A trapped atom with Weyl spin–orbit coupling

A spin-½ particle in three continuum dimensions has H = ½p² + ½r² + σ·p + ½σ·L, with Pauli matrices σ and ħ = m = 1. Enclose E, the second level of total angular momentum J = 1/2.

Bounds, including intermediate ones, are rounded outwards (lower ones down, upper ones up). Relative gaps come from the printed numbers.

The oscillator states (n, ℓ) in this sector have ℓ = 0 or 1, and energy 2n + ℓ + 3/2. On them σ·L = 0 and −2. The term in σ·p joins (n, 0) to (n, 1), with the squared element (n + 3/2), and (n, 1) to (n + 1, 0), with (n + 1). The sector is a chain with energies aᵢ and bonds bᵢ from i to i + 1:
i | n, ℓ | aᵢ | bᵢ²
0 | 0, 0 | 1.5 | 1.5
1 | 0, 1 | 1.5 | 1
2 | 1, 0 | 3.5 | 2.5
3 | 1, 1 | 3.5 | 2
4 | 2, 0 | 5.5 | 3.5
5 | 2, 1 | 5.5 | 3
6 | 3, 0 | 7.5 | 4.5
7 | 3, 1 | 7.5 | 4
8 | 4, 0 | 9.5 | 5.5
9 | 4, 1 | 9.5 | 5
10 | 5, 0 | 11.5 | 6.5
11 | 5, 1 | 11.5 | 6

Cutting the chain gives upper bounds. For lower bounds, Cauchy–Schwarz trades each bond b of the tail for shifts −w and −b²/w of its two sites. If the tail then stays above ε, there are at most as many levels below ε as negative pivots dᵢ = aᵢ − ε − bᵢ²/dᵢ₊₁.

Keep 5 sites, with w alternating between 1.1 and 0.63 from b₄ on. Site 5 becomes 5.5 − 0.63 − 3.5/1.1 ≥ 1.688, and site 6 becomes 7.5 − 1.1 − 3/0.63 ≥ 1.638. Every two sites these rise by 1.1 and 0.41. At ε = 1.526:
  d₄ = 3.974 − 1.1 ≈ 2.874
  d₃ = 1.974 − 2/2.874 ≈ 1.278106
  d₂ = 1.974 − 2.5/1.278106 ≈ 0.01798
  d₁ = −0.026 − 1/0.01798 ≈ −55.64
  d₀ = −0.026 + 1.5/55.64 ≈ 0.00096
With one negative pivot, E ≥ 1.526. The plain cut at ε = 1.610 has
  d₄ = 3.89
  d₃ = 1.89 − 2/3.89 ≈ 1.375861
  d₂ = 1.89 − 2.5/1.375861 ≈ 0.072956
  d₁ = −0.11 − 1/0.072956 ≈ −13.817
  d₀ = −0.11 + 1.5/13.817 ≈ −0.0014
With two negative pivots, E ≤ 1.610.

Keep 10 sites, with w alternating between 0.54 and 0.69 from b₉ on. Site 10 becomes 11.5 − 0.69 − 5/0.54 ≥ 1.5507407, and site 11 becomes 11.5 − 0.54 − 6.5/0.69 ≥ 1.5397101. Every two sites these rise by 0.15 and 0.55. At ε = 1.5328346:
  d₉ = 7.9671654 − 0.54 ≈ 7.4271654
  d₈ = 7.9671654 − 5.5/7.4271654 ≈ 7.2266406
  d₇ = 5.9671654 − 4/7.2266406 ≈ 5.41365787
  d₆ = 5.9671654 − 4.5/5.41365787 ≈ 5.135934445
  d₅ = 3.9671654 − 3/5.135934445 ≈ 3.383045795
  d₄ = 3.9671654 − 3.5/3.383045795 ≈ 2.932594717
  d₃ = 1.9671654 − 2/2.932594717 ≈ 1.285175492
  d₂ = 1.9671654 − 2.5/1.285175492 ≈ 0.02190577
  d₁ = −0.0328346 − 1/0.02190577 ≈ −45.6829
  d₀ = −0.0328346 + 1.5/45.6829 ≈ 0.00000044
With one negative pivot, E ≥ 1.5328346. The plain cut at ε = 1.5328367 has
  d₉ = 7.9671633
  d₈ = 7.9671633 − 5.5/7.9672 ≈ 7.27683
  d₇ = 5.9671633 − 4/7.27683 ≈ 5.4174734
  d₆ = 5.9671633 − 4.5/5.4174734 ≈ 5.1365178
  d₅ = 3.9671633 − 3/5.1365178 ≈ 3.38311003
  d₄ = 3.9671633 − 3.5/3.38311003 ≈ 2.93261226
  d₃ = 1.9671633 − 2/2.93261226 ≈ 1.285177472
  d₂ = 1.9671633 − 2.5/1.285177472 ≈ 0.021906669
  d₁ = −0.0328367 − 1/0.021906669 ≈ −45.68104
  d₀ = −0.0328367 + 1.5/45.68104 ≈ −0.00000032
With two negative pivots, E ≤ 1.5328367.

In exact arithmetic, with gaps relative to the oscillator energy 1:
sites | first w | lower | upper | relative gap | seconds
2 | 1.03 | 0.9 | 2.8 | 1.9 | 0.04
3 | 2.2 | 1.2 | 2.4 | 1.2 | 0.03
4 | 0.71 | 1.51 | 1.81 | 0.30 | 0.04
5 | 1.1 | 1.526 | 1.610 | 0.084 | 0.04
6 | 0.59 | 1.532 | 1.548 | 0.016 | 0.03
8 | 0.56 | 1.53283 | 1.53309 | 2.6e-4 | 0.03
10 | 0.54 | 1.5328346 | 1.5328367 | 2.1e-6 | 0.03
12 | 0.54 | 1.5328346847 | 1.5328346933 | 8.6e-9 | 0.03

The eigenstate's weights on sites 0 to 9 are about 0.1826, 1.3e-4, 0.2736, 0.4141, 0.0963, 0.0294, 0.0033, 5.1e-4, 3.9e-5 and 3.9e-6 (uncertified).

The lowest level at four values of J:
J | without σ·p | lower | upper
1/2 | 1.5 | 0.06804 | 0.06805
3/2 | 2 | 0.63197 | 0.63198
5/2 | 2.5 | 1.18276 | 1.18277
7/2 | 3 | 1.72262 | 1.72263
Of these, J = 1/2 is the lowest.